Delsarte–Yudin and Cohn–Woo three-point bounds for 25 axes on ℝP⁷ with the Coulomb repulsion 1/r

N = 25 undirected axes in ℝ⁸ act as classical particles. Two at an angle θ have the distance r = sin θ. The energy E sums 1/r over all 300 pairs, and E₀ is its minimum.

Bounds are rounded outwards (lower ones down, upper ones up). The percentages that pairs and triples leave or close come from the printed bounds.

With t = cos²θ, a pair has f(t) = 1/(1 − t)^(1/2). The zonal polynomials of ℝP⁷ are P₁ = (8t − 1)/7, P₂ = (40t² − 20t + 1)/21, P₃ = (896t³ − 840t² + 180t − 5)/231, P₄ = (3840t⁴ − 5376t³ + 2240t² − 280t + 5)/429, … By the addition theorem, each structure factor S_k = 1 + (2/25) Σ_pairs P_k(t) is a sum of squares. For h = Σ c_k P_k,
E = 312.5 c₀ − 12.5 h(1) + Σ_pairs (f − h) + 12.5 Σ_(k≥1) c_k S_k,
so E₀ ≥ 312.5 c₀ − 12.5 h(1) if h ≤ f and c₁, c₂, … ≥ 0.

Where should h touch f? The uniform moments are ⟨t^j⟩ = 1/8, 3/80, … If S₁ to S_m vanished, a particle's 24 partners would have Σ t^j = 25⟨t^j⟩ − 1 = 17/8, −1/16, … up to j = m. Rule m, the Gauss or Radau quadrature for these sums, puts w partners at each root t of a polynomial. As f's derivatives are nonnegative, its Hermite interpolant there is an h ≤ f. Each has c_k ≥ 0, and proves E₀ ≥ 12.5 Σ w f. The last column is the rule's own 1 + Σ w P_(m+1)(t), which no real configuration can make negative. All entries are calculated from the unrounded t and w.
m | polynomial | t (w) | f(t) | lower bound | S_(m+1)
1 | 192t − 17 | 0.089 (24) | 1.047 | 314.233 | 0.48
At m = 2, the rule has a root outside (0, 1). Rule 1 has S₃ = 1.5, S₄ = 0.68, S₅ = 1.1, S₆ = 0.97, S₇ = 0.97, and nothing negative up to k = 12, so by duality those degrees add nothing.

The tangent at t = 0.1 is, to 5 decimals,
h = 1.05409 + 0.58561(t − 0.1)
= 0.99553 + 0.58561t
= 1.06873 + 0.51241 P₁.
Here f − h = (t − 0.1)² f⁽²⁾(ξ)/2 ≥ 0, h(1) = 1.58114 and E₀ ≥ 314.21.

Rule 1 needs equiangular axes with Σ_z (x·z)(z·y) = (25/8) x·y. Among the 23 triangles on a pair, positive minus negative products of cosines would number (9/8)/√t = 3.7808, so 13.3904 would be positive, which isn't an integer. About one particle, each of its partners would see others at azimuthal cosines 0.229 (×13.39), −0.424 (×9.61), so (from the unrounded values) their structure factors on S⁶ would start 0, 0, 0.65, 0.42, 1.63, 1.49.

For three distinct particles x, y, z let u = x·y, v = x·z, p = y·z − uv and q = (1 − u²)(1 − v²). The zonal polynomials of the azimuths about x become Q₀ = 1, Q₁ = p, Q₂ = (7p² − q)/6, Q₃ = (3p³ − pq)/2, Q₄ = (33p⁴ − 18p²q + q²)/16, Q₅ = (143p⁵ − 110p³q + 15pq²)/48, … Averaged over triples, for i, j of the parity of k, M_k[i, j] = 23⟨u^i v^j Q_k⟩ + ⟨u^(i+j) (1 − u²)^k⟩ is positive semidefinite, by the same addition theorem, and the Gram determinant requires q ≥ p². A semidefinite program adds this up to total degree D, and interval arithmetic verifies its bound (D = 20 lost precision and is left out).
D | moments | nearest shells t (w) with w > 0.06, uncertified | lower bound | seconds
8 | 14 | 0.09 (24) | no gain | 0.1
12 | 33 | 0.09 (24) | no gain | 0.2
16 | 63 | 0.09 (24) | no gain | 0.7

The best of 1000 numerical descents has, numerically, 4 kinds of site (12 + 6 + 6 + 1), with t from 0.038 to 0.158. Its verified energy gives 314.233 ≤ E₀ ≤ 314.370. Random positions average 325.95, so the correlation energy (the amount that the upper bound saves) is 11.58. Pairs alone leave 1.2% of the correlation energy. Triples close 0% of that at D = 8, 0% at D = 12 and 0% at D = 16, leaving 1.2%.